Three polarized electrons on a sphere around a monopole

Three polarized electrons move on a continuous sphere of radius R = 5 bohr, pierced evenly by six flux quanta (all Landau levels, no Zeeman term). In units of R and ħ²/mR², and with kinetic momenta π, H = Σ½πᵢ² + ΣV over three pairs, with V = 5/r along the chord r. E is the lowest level with L = 4.

Bounds are rounded outwards (lower ones down, upper ones up). Gaps come from the printed numbers.

Shells l = 3, 4, 5, 6, … have energies 1.5, 5.5, 10.5, 16.5, … This symmetry first occurs in the configuration (3)³, and has 1, 3, 4, 3, 1, 7, 2, … multiplets at kinetic energies 4.5, 8.5, 12.5, 13.5, 16.5, 17.5, 19.5, … So r ≤ 2 gives E ≥ 4.5 + 3 × 2.5 = 12.

In Legendre polynomials 1/r = ΣPₖ and r = 4/3 − (4/5)P₁ − (4/21)P₂ − (4/45)P₃ − (4/77)P₄ − … By exchange symmetry and angular momentum J, that state and the first of some other symmetries have these numbers of pairs.
pair | J | ⟨1/r⟩ = ⟨P₀⟩ + ⟨P₁⟩ + … | ⟨r⟩ | L = 4 | L = 3 | L = 2 | L = 6
(3)², antisymmetric | 1 | 1 − 11/16 + 5/16 − 1/12 + 1/132 + … = 315/572 | 119/65 | 11/14 | 3/14 | 9/7 | 0
(3)², antisymmetric | 3 | 1 − 3/8 − 5/72 + 1/12 − 1/132 + … = 1615/2574 | 1.6397 | 2/3 | 2 | 2/3 | 2/3
(3)², antisymmetric | 5 | 1 + 3/16 − 25/144 − 1/12 − 17/1452 + … ≈ 0.91833 | 1.2244 | 65/42 | 11/14 | 22/21 | 7/3
For L = 4, first order is 4.5 + 5 × (0.4327 + 0.4183 + 1.4212), so E ≤ 15.861. Bazley's V ≥ Π(ΠV⁻¹Π)⁻¹Π, with Π projecting on this configuration, puts 1/⟨r⟩ for ⟨1/r⟩, giving 4.5 + 5 × (0.4292 + 0.4066 + 1.2640) ≈ 14.999, but the untouched levels start at 8.5, so only that much is proved.

Projecting V + c on all products under a kinetic cut leaves the others above cut − 3c. For example 1/(V + 12.4) ≈ 0.0598 − 0.0120P₁ − 0.00804P₂ − 0.00580P₃ − … Against Rayleigh–Ritz there, relative to the Coulomb shift 10.8:
cut | multiplets | c | lower | upper | gap | time
12.5 | 4 | 0 | 12.500 | 15.473 | 28% | 10 ms
17.5 | 12 | 0.7 | 15.263 | 15.316 | 0.49% | 30 ms
26.5 | 35 | 3.7 | 15.282 | 15.294 | 0.11% | 70 ms
37.5 | 80 | 7.4 | 15.2862 | 15.2908 | 0.043% | 0.25 s
52.5 | 162 | 12.4 | 15.2876 | 15.2899 | 0.021% | 1.7 s
At the last cut c = 0 would give 15.2859. Altogether 15.2876 ≤ E ≤ 15.2899. In the trial state's main configurations, the projected (and trial) state has weight 0.914 (0.913) in (3)³, 0.070 (0.071) in (3)²(4), 0.012 (0.012) in (3)(4)², 0.003 (0.003) in (3)²(5) and 0.001 (0.001) in (3)(4)(5), and its pairs average P₁ ≈ −0.262 (−0.262), P₂ ≈ −0.032 (−0.032) and P₃ ≈ −0.037 (−0.037).

The same method encloses those other symmetries' lowest levels.
symmetry | first in | first order | lowest level | against E
L = 3 | (3)³ | 4.5 + 5 × (0.1180 + 1.2549 + 0.7215) ≈ 14.972 | [14.6020, 14.6039] | 0.6837 to 0.6879 below
L = 2 | (3)³ | 4.5 + 5 × (0.7080 + 0.4183 + 0.9621) ≈ 14.942 | [14.5649, 14.5676] | 0.7200 to 0.7250 below
L = 6 | (3)³ | 4.5 + 5 × (0.4183 + 2.1428) ≈ 17.306 | [16.2263, 16.2302] | 0.9364 to 0.9426 above